Choosing moments to bound the energy of a Möbius ladder with 3 rungs in the attractive Hubbard model

The six sites have one orbital each, and the nine bonds are 1–2–3–4–5–6, 1–4, 1–6, 2–5 and 3–6. The Hamiltonian is H = −t Σ hᵢⱼ + U Σ nᵢ↑nᵢ↓, where hᵢⱼ = Σσ (c†ᵢσ cⱼσ + h.c.) hops along a bond. Here t = 1 and U = −2, so energies are in units of t.

E₀ is the lowest energy of this finite lattice model with five electrons. Which of 10 families of constraints raise a lower bound on it most cheaply?

Bounds are rounded outwards (lower ones down, upper ones up, after a tiny safety margin that can shift even round values), and in the table of candidates, shares between 1.5% and 2% are rounded down. Unless stated otherwise, gaps and percentages come from the printed numbers.

The one-electron levels are ±3 and 0 (four times), so five free electrons leave an open shell, with three in the four orbitals at 0, at a total of −6.00. With the interaction, the best determinant found gives E₀ ≤ −8.8005, and a Lanczos vector of spin 1/2 over 300 determinants gives E₀ ≤ −8.9125. Their difference, 0.1120, serves as the correlation energy.

A ground state chosen with total Sᶻ = ½ makes the matrix ⟨A†B⟩ positive semidefinite for A, B in any list of operators, and has ⟨A†(Σnᵢ − 5)⟩ = ⟨A†(Sᶻ − ½)⟩ = 0, so the least ⟨H⟩ under these conditions is a lower bound. The first list has 1, cᵢσ, nᵢ, nᵢ↑nᵢ↓, cᵢ↑cᵢ↓, the spins Sᵢ and their adjoints. Averaging over the 72 permutations of the sites that preserve H leaves 23 unknown moments, and the bound is −10.0001, which up to rounding is the free value plus U for two pairs.

At site 1 the equations of motion are
  [c₁↑, H] = −c₂↑ − c₄↑ − c₆↑ − 2n₁↓c₁↑,
  [n₁↓c₁↑, H] = −2n₁↓c₁↑ − (n₁↓c₂↑ − S⁻₁c₂↓ + c†₂↓c₁↑c₁↓) − (n₁↓c₄↑ − S⁻₁c₄↓ + c†₄↓c₁↑c₁↓) − (n₁↓c₆↑ − S⁻₁c₆↓ + c†₆↓c₁↑c₁↓).
They suggest some of these 10 candidates, each taken together with adjoints, spin-rotated images and i ↔ j:
- Hubbard operators: nᵢ↓cᵢ↑ on the 6 sites
- bond hops: c†ᵢσ cⱼσ′ on the 9 bonds
- bond pairs: cᵢσ cⱼσ′ on the 9 bonds
- spin-dressed electrons: Sᶻᵢcⱼ↑ + S⁻ᵢcⱼ↓ on the 9 bonds
- pair-dressed holes: c†ⱼ↓cᵢ↑cᵢ↓ on the 9 bonds
- spin-3/2 operators: S⁺ᵢcⱼ↓ on the 9 bonds
- exchange operators: Sᵢ·Sⱼ on the 9 bonds
- distant charge dressings: nᵢcₖ↑ on the 6 pairs i, k two bonds apart
- distant pair dressings: c†ₖ↓cᵢ↑cᵢ↓ on the 6 pairs i, k two bonds apart
- two-site density matrices: ρ ⪰ 0 on the 9 bonds

Each round tries every candidate left. The table gives the share of the remaining gap that it closes, and in brackets the moments that it adds. Of those that close at least 2% and a third of the round's largest share, the best per added moment is kept. A row ends when its family is kept. We stop after six rounds. Figures for sets whose bounds aren't printed use unrounded values.

candidate | round 1 | round 2 | round 3 | round 4 | round 5 | round 6
Hubbard operators | 46% (8)
bond hops | 2% (21) | 0% (19) | 1.8% (19) | 2% (17) | 1% (12) | 3% (5)
bond pairs | 0% (13) | 0% (11) | 0% (9) | 0% (9) | 7% (7)
spin-dressed electrons | 0% (19) | 3% (19) | 5% (26) | 1.8% (34) | 6% (31) | 6% (29)
pair-dressed holes | 0% (15) | 10% (17) | 7% (25) | 8% (28)
spin-3/2 operators | 0% (28) | 1% (28) | 3% (34) | 1% (41) | 2% (40) | 6% (37)
exchange operators | 0% (5) | 0% (5) | 1% (5) | 0% (5) | 0% (5) | 0% (5)
distant charge dressings | 0% (16) | 19% (14) | 46% (12)
distant pair dressings | 0% (13) | 22% (15)
two-site density matrices | 8% (4) | 5% (0) | 4% (0) | 1% (0) | 1% (0) | 1% (0)

round | added | moments | largest block | seconds for the kept set | E₀ ≥ | gap/correlation energy
1 | Hubbard operators | 31 | 6 | 0.05 | −9.5052 | 529%
2 | distant pair dressings | 46 | 7 | 0.07 | −9.3722 | 410%
3 | distant charge dressings | 58 | 10 | 0.08 | −9.1616 | 222%
4 | pair-dressed holes | 86 | 15 | 0.1 | −9.1423 | 205%
5 | bond pairs | 93 | 15 | 0.2 | −9.1251 | 190%
6 | bond hops | 98 | 16 | 0.3 | −9.1192 | 185%

The distant pair dressings work together with the Hubbard operators: they raise the bound by under 0.001 in round 1, but by 0.1330 in round 2. Leaving one family out of the final set multiplies its gap by 3.0 (Hubbard operators), 1.69 (distant pair dressings), 1.78 (distant charge dressings), 1.18 (pair-dressed holes), 1.10 (bond pairs) and 1.03 (bond hops).

Here are some uncertified moments of the optima found, beside the symmetry-averaged trial state's.

moment | round 1 | round 2 | round 6 | trial state
⟨n₁↑n₁↓⟩ | 0.300 | 0.289 | 0.276 | 0.260
⟨h₁₂⟩ | 0.656 | 0.656 | 0.645 | 0.643

With the multipliers checked in interval arithmetic, the families kept give −9.1192 ≤ E₀ ≤ −8.9125. For other values of U, here is the bracket with the first list and Hubbard operators, and the share of it that one more family closes.

U | −8 | 1 | 2 | 4 | 8 | 16
E₀ ≤ | −19.456 | −5.399 | −4.912 | −4.195 | −3.456 | −3.050
E₀ ≥ | −20.775 | −5.730 | −5.506 | −5.191 | −4.775 | −4.314
bond hops | 0% | 0% | 0% | 0% | 0% | 0%
bond pairs | 0% | 0% | 0% | 0% | 0% | 0%
spin-dressed electrons | 3% | 51% | 47% | 44% | 42% | 41%
pair-dressed holes | 9% | 1% | 1% | 1% | 1% | 1%
spin-3/2 operators | 1% | 0% | 0% | 1% | 1% | 1%
exchange operators | 0% | 0% | 0% | 0% | 0% | 0%
distant charge dressings | 21% | 11% | 9% | 8% | 7% | 5%
distant pair dressings | 27% | 4% | 4% | 5% | 3% | 1%
two-site density matrices | 12% | 4% | 5% | 9% | 12% | 14%